Weighted Anderson clusters for a spin-(½, ½, 1, ½, ½) Heisenberg strip with five sites and two triangles per cell

Each cell n ∈ ℤ has spins aₙ, bₙ, cₙ, dₙ and fₙ of lengths ½, ½, 1, ½ and ½ (ħ = 1), and

H = Σₙ [0.75 (aₙ·bₙ + aₙ·cₙ + bₙ·cₙ) + cₙ·dₙ + cₙ·fₙ + cₙ·aₙ₊₁ + dₙ·fₙ].

Bound the ground-state energy per cell, e, by sharing each coupling among its copies in a finite cluster, equally and then optimally.

Gaps come from the printed, rounded bounds.

If the translates of K add up to H, then e is at least K's lowest level. All bounds are verified and rounded outwards. On the consecutive sites a₁, b₁, c₁, d₁, f₁, a₂ (written a₁…a₂), equal shares give

K = (3/4) (a₁·b₁ + a₁·c₁ + b₁·c₁) + c₁·d₁ + c₁·f₁ + c₁·a₂ + d₁·f₁.

The sectors of K begin at −2.8125 for total spin ½ (9 multiplets), −2.728 for 3/2 (10), −0.485 for 5/2 (5) and 2.6875 for 7/2 (1). So e ≥ −2.8125.

On a₁…b₂, equal shares give

K = (3/8) (a₁·b₁ + a₂·b₂) + (3/4) (a₁·c₁ + b₁·c₁) + c₁·d₁ + c₁·f₁ + c₁·a₂ + d₁·f₁.

The sectors of K begin at −2.898 for total spin 0 (9 multiplets), −2.975 for 1 (19), −2.749 for 2 (15), −0.501 for 3 (6) and 2.6875 for 4 (1). So e ≥ −2.975.

The lowest multiplet has ⟨a₁·b₁⟩ = 0.25 and ⟨a₂·b₂⟩ = −0.47. To first order, moving part of a positive coupling to a copy with a higher mean raises the level. Optimizing and rounding gives

K = 0.66 a₁·b₁ + 0.09 a₂·b₂ + 0.75 a₁·c₁ + 0.75 b₁·c₁ + c₁·d₁ + c₁·f₁ + c₁·a₂ + d₁·f₁.

The sectors of K begin at −2.784 for total spin 0, −2.782 for 1, −2.732 for 2, −0.489 for 3 and 2.6875 for 4. So e ≥ −2.784.

Matrix-product states of bond dimension χ give e ≤ −2.563 (χ = 2), −2.684 (χ = 4), −2.697 (χ = 8) and −2.699 (χ = 16 to 48). For 12 of the 27 clusters tried, picked by their results, the table has the lower bound with equal shares, that level's total spin, and the bound with optimized shares. A gap is the distance to −2.699 as a fraction of |e| ≈ 2.699.

cluster | spins | states | equal shares | total spin | gap | optimized | gap | time
a₁…a₂ | 6 | 96 | −2.8125 | ½ | 4.2% | −2.8125 | 4.2% | 0.01 s
a₁…b₂ | 7 | 192 | −2.975 | 1 | 10% | −2.784 | 3.1% | 0.02 s
d₁…a₃ | 8 | 384 | −3.3125 | ½ | 23% | −2.8125 | 4.2% | 0.03 s
f₁…b₃ | 8 | 384 | −2.975 | degenerate | 10% | −2.784 | 3.1% | 0.04 s
a₁…c₂ | 8 | 576 | −3.082 | 0 | 14% | −2.768 | 2.6% | 0.05 s
b₁…d₂ | 8 | 576 | −3.217 | 0 | 19% | −2.997 | 11% | 0.04 s
c₁…f₂ | 8 | 576 | −3.028 | 1 | 12% | −3.027 | 12% | 0.04 s
c₁…a₃ | 9 | 1152 | −2.901 | ½ | 7.5% | −2.764 | 2.4% | 0.09 s
a₁…f₂ | 10 | 2304 | −2.932 | 0 | 8.6% | −2.761 | 2.3% | 0.3 s
a₁…a₃ | 11 | 4608 | −2.757 | ½ | 2.1% | −2.728 | 1.1% | 0.3 s
f₁…a₄ | 12 | 9216 | −2.757 | degenerate | 2.1% | −2.728 | 1.1% | 0.7 s
f₁…b₄ | 13 | 18432 | −2.867 | degenerate | 6.2% | −2.728 | 1.1% | 2 s

So −2.728 ≤ e ≤ −2.699. The lower bound comes from the row a₁…a₃, by a separate certificate that is not printed. The cluster c₁…f₂, which cuts a₁·c₁, b₁·c₁ on the left and c₂·a₃ on the right, leaves an optimized gap of 0.328, which is 4.8 times the 0.069 of a₁…c₂, which cuts c₀·a₁ on the left and c₂·d₂, c₂·f₂, c₂·a₃ on the right. On a₁…f₂ optimizing gains 0.171. With the rest kept equal, reweighting aₙ·bₙ, aₙ·cₙ and bₙ·cₙ alone recovers 32% of the unrounded gain; cₙ·dₙ, cₙ·fₙ and dₙ·fₙ alone, 19% (separate gains need not add up).

On a₁…a₃, the rounded shares below, listed from left to right, prove e ≥ −2.729. This cluster's −2.728 in the table above uses the shares before rounding. At the optimum, some state of the lowest level gives all copies of a term one mean. The means are uncertified.

term | copies' means at equal shares | new shares | common mean at the optimum | trial state
aₙ·bₙ | −0.75, −0.48 | 0.25, 0.5 | −0.357 | −0.149
aₙ·cₙ | 0.00, 0.02 | 0.29, 0.46 | −0.119 | −0.230
bₙ·cₙ | 0.00, −0.26 | 0.36, 0.39 | −0.314 | −0.457
cₙ·dₙ | −0.87, −0.82 | 0.63, 0.37 | −0.827 | −0.802
cₙ·fₙ | −0.87, −0.82 | 0.63, 0.37 | −0.827 | −0.803
cₙ·aₙ₊₁ | −0.72, −0.82 | 0.7, 0.3 | −0.731 | −0.717
dₙ·fₙ | 0.25, 0.25 | 0.68, 0.32 | 0.250 | 0.250

With coupling J on cₙ·dₙ, cₙ·fₙ, cₙ·aₙ₊₁ and dₙ·fₙ, the cluster a₁…b₂ has these rounded best shares. The upper bounds use χ ≤ 16.

J | equal-share bound | shares of aₙ·bₙ | e ≥ | e ≤
0.25 | −1.906 | 1.2, −0.45 | −1.551 | −1.522
0.5 | −2.1875 | 0.9, −0.15 | −1.862 | −1.786
1.5 | −3.976 | 0.55, 0.2 | −3.875 | −3.793
2 | −5.026 | 0.46, 0.29 | −4.973 | −4.899